Bounds on the spin states of ions of spin 1/2 and 3/2 joined by a ligand at 135°

The cluster has six orbitals and eight electrons, with model parameters in eV:
- ion A: orbital d₁ at ε = −4; U = 8
- ligand L: orbitals x and y at ε = −6; U = 4, J = 1.2
- ion B: orbitals d₁, d₂ and d₃ at ε = −16; U = 8, J = 1
Each atom has Σ εᵢnᵢ + U Σ nᵢ↑nᵢ↓, plus Kanamori's (U − 5J/2)nᵢnⱼ − 2J Sᵢ·Sⱼ + J(c†ᵢ↑c†ᵢ↓cⱼ↓cⱼ↑ + h.c.) for each pair of its orbitals. The hopping −t Σσ (c†ᵢσ cⱼσ + h.c.) has t = 1.39 for A(d₁)–L(x); t = −1.39 for B(d₁)–L(x); t = 0.57 for A(d₁)–L(y) and B(d₁)–L(y).

E(S) is this finite model's lowest energy with total spin S, measured from −49 eV, the rounded minimum without hopping. Which spin is lowest, and how much of the Hilbert space does a proof need?

Bounds are rounded outwards (lower ones down, upper ones up, after a tiny safety margin that can shift even round values). Unless stated otherwise, differences and percentages come from the printed numbers.

Write n(s) for an atom with n electrons and spin s. The atomic multiplets used below are
- A: 0(0) at 0; 1(1/2) at −4; 2(0) at 0
- L: 2(1) at −11.6; 2(0) at −9.2 and −6.8; 3(1/2) at −12; 4(0) at −12
- B: 2(1) at −27; 3(3/2) at −33; 3(1/2) at −30; 4(1) at −29; 4(0) at −27

Sort the states of spin S into classes by the multiplet on each atom. If a state's parts have lengths xₖ, then ⟨H⟩ ≥ Σ fₖxₖ² − 2Σ τₖₗxₖxₗ, where fₖ is class k's atomic energy and τₖₗ, for l < k, is the norm of the hopping between two classes. So this comparison matrix's lowest eigenvalue bounds E(S) from below. H also conserves the parity of the electron count in each of {A(d₁), L(x), L(y), B(d₁)}, B(d₂) and B(d₃), so each parity sector can have its own matrix, and E(S) is at least the least of their bounds. Numerically a lowest state lies in (even, odd, odd) for S = 1 and 2. There the matrix has 12 classes for S = 1 and four classes for S = 2.

class | A L B | f | τ to earlier rows, S = 1 | τ to earlier rows, S = 2 | x² at the bound, S = 1 | true weight
1 | 1(1/2) 4(0) 3(3/2) | 0 | – | – | 0.679 | 0.800
2 | 1(1/2) 4(0) 3(1/2) | 3 | – | no such state | 0.032 | 0.0002
3 | 1(1/2) 3(1/2) 4(1) | 4 | 1.50 to 1, 1.50 to 2 | 1.50 to 1 | 0.156 | 0.095
4 | 2(0) 3(1/2) 3(3/2) | 4 | 1.50 to 1 | 1.50 to 1 | 0.093 | 0.093
5 | 1(1/2) 3(1/2) 4(0) | 6 | 1.50 to 2 | no such state | 0.002 | <10⁻⁵
6 | 2(0) 3(1/2) 3(1/2) | 7 | 1.50 to 2 | no such state | 0.005 | 0.0003
7 | 0(0) 4(0) 4(1) | 8 | 2.12 to 3 | no such state | 0.008 | 0.002
8 | 2(0) 2(1) 4(1) | 8.4 | 1.50 to 3, 0.867 to 4, 1.23 to 6 | 1.50 to 3, 1.50 to 4 | 0.010 | 0.002
9 | 2(0) 4(0) 2(1) | 10 | 1.73 to 4, 1.23 to 6 | no such state | 0.003 | 0.001
10 | 2(0) 2(1) 4(0) | 10.4 | 1.50 to 5, 1.50 to 6 | no such state | 0.0002 | <10⁻⁵
11 | 2(0) 2(0) 4(1) | 10.8 | 1.50 to 3, 1.23 to 4, 0.867 to 6 | no such state | 0.007 | 0.004
12 | 2(0) 2(0) 4(1) | 13.2 | 1.50 to 3, 1.23 to 4, 0.867 to 6 | no such state | 0.005 | 0.002

With their entries unrounded, the matrices' lowest eigenvalues are at least −1.276 and −0.999. Next, keep all states below a cut in f. Alone they give an upper bound. Keeping their coupling to the rest, whose own block is replaced by floors from its comparison matrix, gives a lower bound. For S = 1 the cuts keep 1, 23, 57 and 87 of 105 states. The last row is a verified diagonalization, and the others took 0.3 s in all.

method | E(1) | E(2)
classes by charge alone | ≥ −1.655 | ≥ −1.014
classes by multiplet | ≥ −1.455 | ≥ −1.014
classes by multiplet and parity | ≥ −1.276 | ≥ −0.999
cut at 1 eV | [−1.276, 0.001] | [−0.999, 0.001]
cut at 6 eV | [−1.149, −0.917] | [−0.959, −0.917]
cut at 10 eV | [−1.028, −0.946] | [−0.959, −0.958]
cut at 16 eV | [−1.028, −1.027] | [−0.959, −0.958]
all states | [−1.0271, −1.0270] | [−0.9587, −0.9586]

For S = 1 the multiplet bound in the sector shown misses the last row's upper end by 0.249 eV, or 24% of |E(1)|, which measures the gain from hopping. Making the true state's couplings between classes all negative accounts for 0.1% of the unrounded slack; that part is interference around loops of classes. The ground state is a triplet, as the same diagonalization puts the spins not shown at or above 1.25 eV, and the quintet is 68.3 to 68.5 meV higher. Given its upper bound, the rows down to classes by charge alone already exclude the other spin shown.

With every hopping scaled, the bound by multiplet and parity and a numerical eigenvector give these brackets.

factor | E(1) | E(2) | width/|E(1)|
0.25 | [−0.0713, −0.0700] | [−0.06990, −0.06960] | 1.9%
0.5 | [−0.294, −0.274] | [−0.2725, −0.2684] | 7.3%
1.5 | [−2.965, −2.132] | [−2.016, −1.893] | 39%
2 | [−5.061, −3.494] | [−3.200, −2.968] | 45%